A waveguide of width 4 with three bulges

x | 0 | 3 | 4 | 7 | 9 | 12 | 16
ceiling | 4 | 5 | 4 | 5 | 3 | 6 | 4
floor | 0 | 0 | 0 | 0 | 0 | 0 | 0

Two hard walls run straight between these heights, and level beyond them. Bound the eigenvalues λₙ of −∇² below the continuum.

Bounds are rounded outwards (lower ones down, upper ones up), and all levels with the potential V are rounded down. Gaps and percentages come from the printed numbers.

The continuum's edge is π²/16 = 0.6168503. A cross-section of width w costs at least V = π²/w², so the lowest level of −f″ + Vf is a lower bound. Trial states f(x) times the local transverse ground state instead see W = V + (π²(a² + ab + b²)/3 + (a − b)²/4)/w², where a and b are the floor's and ceiling's slopes. So every level of −f″ + Wf is an upper bound (Born–Huang).

x | w | a, b | Ww²
0 to 3 | 4 to 5 | 0, 1/3 | 28π²/27 + 1/36 = 10.26
3 to 4 | 5 to 4 | 0, −1 | 4π²/3 + 1/4 = 13.41
4 to 7 | 4 to 5 | 0, 1/3 | 28π²/27 + 1/36 = 10.26
7 to 9 | 5 to 3 | 0, −1 | 4π²/3 + 1/4 = 13.41
9 to 12 | 3 to 6 | 0, 1 | 4π²/3 + 1/4 = 13.41
12 to 16 | 6 to 4 | 0, −1/2 | 13π²/12 + 1/16 = 10.75

At the energy edge − κ², the solution that decays on the left starts with f′/f = κ. By Sturm, a level lies lower exactly if f has a node or ends with f′/f < −κ. In unit steps, integrate with each step's least V at κ = 0.44, and with its largest W at κ = 0.14. The integration carries unrounded values.

to x | w there | least V | f′/f | largest W | f′/f
1 | 13/3 | 0.526 | 0.378 | 0.641 | 0.161
2 | 14/3 | 0.453 | 0.297 | 0.547 | 0.094
3 | 5 | 0.395 | 0.206 | 0.471 | −0.034
4 | 4 | 0.395 | 0.147 | 0.838 | 0.195
5 | 13/3 | 0.526 | 0.215 | 0.641 | 0.200
6 | 14/3 | 0.453 | 0.202 | 0.547 | 0.124
7 | 5 | 0.395 | 0.144 | 0.471 | −0.007
8 | 4 | 0.395 | 0.101 | 0.838 | 0.218
9 | 3 | 0.617 | 0.258 | 1.490 | 0.782
10 | 4 | 0.617 | 0.354 | 1.490 | 0.918
11 | 5 | 0.395 | 0.240 | 0.838 | 0.617
12 | 6 | 0.274 | 0.066 | 0.536 | 0.340
13 | 11/2 | 0.274 | −0.085 | 0.356 | 0.056
14 | 5 | 0.326 | −0.203 | 0.430 | −0.114
15 | 9/2 | 0.395 | −0.292 | 0.531 | −0.206
16 | 4 | 0.487 | −0.320 | 0.672 | −0.166

The first ends above −0.44 with no node, so no level is below 0.4232. The second ends below −0.14, so λ₁ ≤ 0.5973. These and finer steps give these levels, where with V only the first is a bound:

step | levels with V | with W
1 | 0.4279, 0.5073 | 0.5951
1/4 | 0.4667, 0.5406 | 0.5546, 0.6060
1/32 | 0.4785, 0.5511 | 0.5431, 0.5973

Cutting off a lead 1.5 widths down with a Robin wall of coefficient κ leaves a tail that costs at least its threshold minus κ². So λₙ is at least the smaller of that and the cut region's n-th level, which finite elements bound by Lehmann–Goerisch. The same functions, with tails that decay at the rate κ, give upper bounds. Binding is the edge minus the upper bound.

n | κ | lower | upper | binding/edge | gap/binding
1 | 0.3101 | 0.520619 | 0.520625 | 15.6% | 0.0062%
2 | 0.2059 | 0.574410 | 0.574418 | 6.88% | 0.019%

Neumann cuts at x = 0 and 16 leave level 3 at or above 0.7481, so exactly two levels lie below the edge. Of the binding energies of the first two, in steps of 1/32, V gives 144% and 155%, and W gives 77% and 46%.